The head of the 2 ← 0 band of ¹⁰B²⁰⁶Pb

For the ⁴Σ⁻ state of ¹⁰B²⁰⁶Pb, with electron spin ignored, let ρ = r/(2.261 Å) > 0 be the scaled bond length and z = 1 − 1/ρ. At rotational quantum number J, in cm⁻¹,

H_J = 0.3453(−d²/dρ² + J(J + 1)/ρ²) + V, V = 203300z² − 211000z³ − 259000z⁴ − 280000z⁵ + 5200000z⁶.

The constant B = 0.3453 belongs to the reduced mass 9.5487 u. V was fitted to CCSD(T)/def2-TZVPP energies from 1.99 to 2.75 Å (rms error 2 cm⁻¹ about its unrounded minimum) and made to keep a single well outside that range; the rounded numbers define H_J.

Its eigenvalues are E(v, J), v = 0, 1, …. The R branch has lines R(J) = E(2, J + 1) − E(0, J). Find a J at which they stop rising and turn back, and prove it. All claims are about this model, not about experiment.

Bounds, including derived ones, are rounded outwards (lower ones down, upper ones up). Widths come from the rounded bounds, not all of which are printed.

An uncertified grid solution has rotational constants B₀ = 0.343916 and B₂ = 0.338314. With m = J + 1 the lines are then near 1039.26 + 0.68223m − 0.005602m², highest at J ≈ 59.9. The centrifugal term −4Dm³, with D = 0.3453²/203300 = 5.86×10⁻⁷, moves this to 57.7, and the grid's own lines peak at J = 57. A proof needs opposite signs for

R(57) − R(56) = E(2, 58) − E(2, 57) − E(0, 57) + E(0, 56),
R(58) − R(57) = E(2, 59) − E(2, 58) − E(0, 58) + E(0, 57).

Upper bounds alone decide neither. Sharp lower bounds up to v = 2 need a rough one on v = 3. Sturm's theorem gives V ≥ 150000(z − 0.0004)² − 1 on z < 1. This Kratzer potential has the exact levels 150000·0.9996²·(1 − g/n²) − 1, with g = 150000/0.3453 = 434404.865 and n = v + ½ + √(g + (J + ½)²). Hence E(3, 56) ≥ 2654.3 (n = 665.011236), E(3, 57) ≥ 2692.5 (n = 665.097397), E(3, 58) ≥ 2731.3 (n = 665.185058) and E(3, 59) ≥ 2770.7 (n = 665.274218).

At J = 58, the 3 functions ρ^(753.8 + k) exp(−744ρ), k = 0, 1, 2, have Ritz values θ = 1434.073, 1947.688, 2454.546, rounded up. The residuals (H − θᵢ)φᵢ of the Ritz vectors have the Gram matrix

G ≈ [82.007, −24.805, 5.0045; −24.805, 329.10, −86.510; 5.0045, −86.510, 793.18].

The distances to 2731.3 are d = 1297.2, 783.61, 276.75. Lehmann's lower bounds are the eigenvalues of the matrix form of Temple's formula,

θᵢδᵢⱼ − Gᵢⱼ/√(dᵢdⱼ) ≈ [1434.010, 0.025, −0.008; 0.025, 1947.268, 0.186; −0.008, 0.186, 2451.680],

namely E(0, 58) ≥ 1434.009, E(1, 58) ≥ 1947.267 and E(2, 58) ≥ 2451.679.

The table's first two rows take their upper bounds from ρ^753.8 to ρ^755.8, times exp(−744ρ), and each later row adds one power at either end. Widths of enclosures are relative to 2B = 0.6906, the spacing of lines near the band's origin. Bounds that are not printed are kept to 7 decimals. Lehmann's times leave out optimizing the Kratzer potential and the exponents.

lower bounds | width of E(0, 58) | width of E(2, 58) | R(57) − R(56) | R(58) − R(57) | time
Kratzer | 5660% | 24100% | [−206, 206] | [−206, 206] | 400 ms
Lehmann, 3 functions | 9.3% | 415% | [−3.0, 3.0] | [−3.0, 3.0] | 30 ms
Lehmann, 5 functions | 0.0054% | 405% | [−2.8, 2.9] | [−2.8, 2.8] | 30 ms
Lehmann, 7 functions | 8.7×10⁻⁵% | 0.55% | [0.0046, 0.0123] | [−0.0078, −0.0001] | 30 ms
Lehmann, 9 functions | 1.4×10⁻⁵% | 0.033% | [0.00819, 0.00863] | [−0.00420, −0.00371] | 40 ms
Lehmann, 11 functions | 1.4×10⁻⁵% | 0.00038% | [0.0084138, 0.0084191] | [−0.0039460, −0.0039405] | 50 ms

Both signs are first decided with 7 functions. The last row gives

J | E(0, J) | E(2, J + 1) | R(J)
56 | [1355.8159975, 1355.8159976] | [2415.2439667, 2415.2439692] | [1059.4279691, 1059.4279717]
57 | [1394.5862174, 1394.5862175] | [2454.0226030, 2454.0226056] | [1059.4363855, 1059.4363882]
58 | [1434.0208886, 1434.0208887] | [2493.4533309, 2493.4533336] | [1059.4324422, 1059.4324450]

So the R branch of ¹⁰B²⁰⁶Pb turns back at J = 57, about 20.2 cm⁻¹ above the band's origin. The rigid estimate 59.9 is 3 lines too late, and the corrected one, 57.7, is 1 line too late.

Gaps and ratios use the printed bounds unless stated. Intermediate decimals and uncertified values are each rounded from full precision.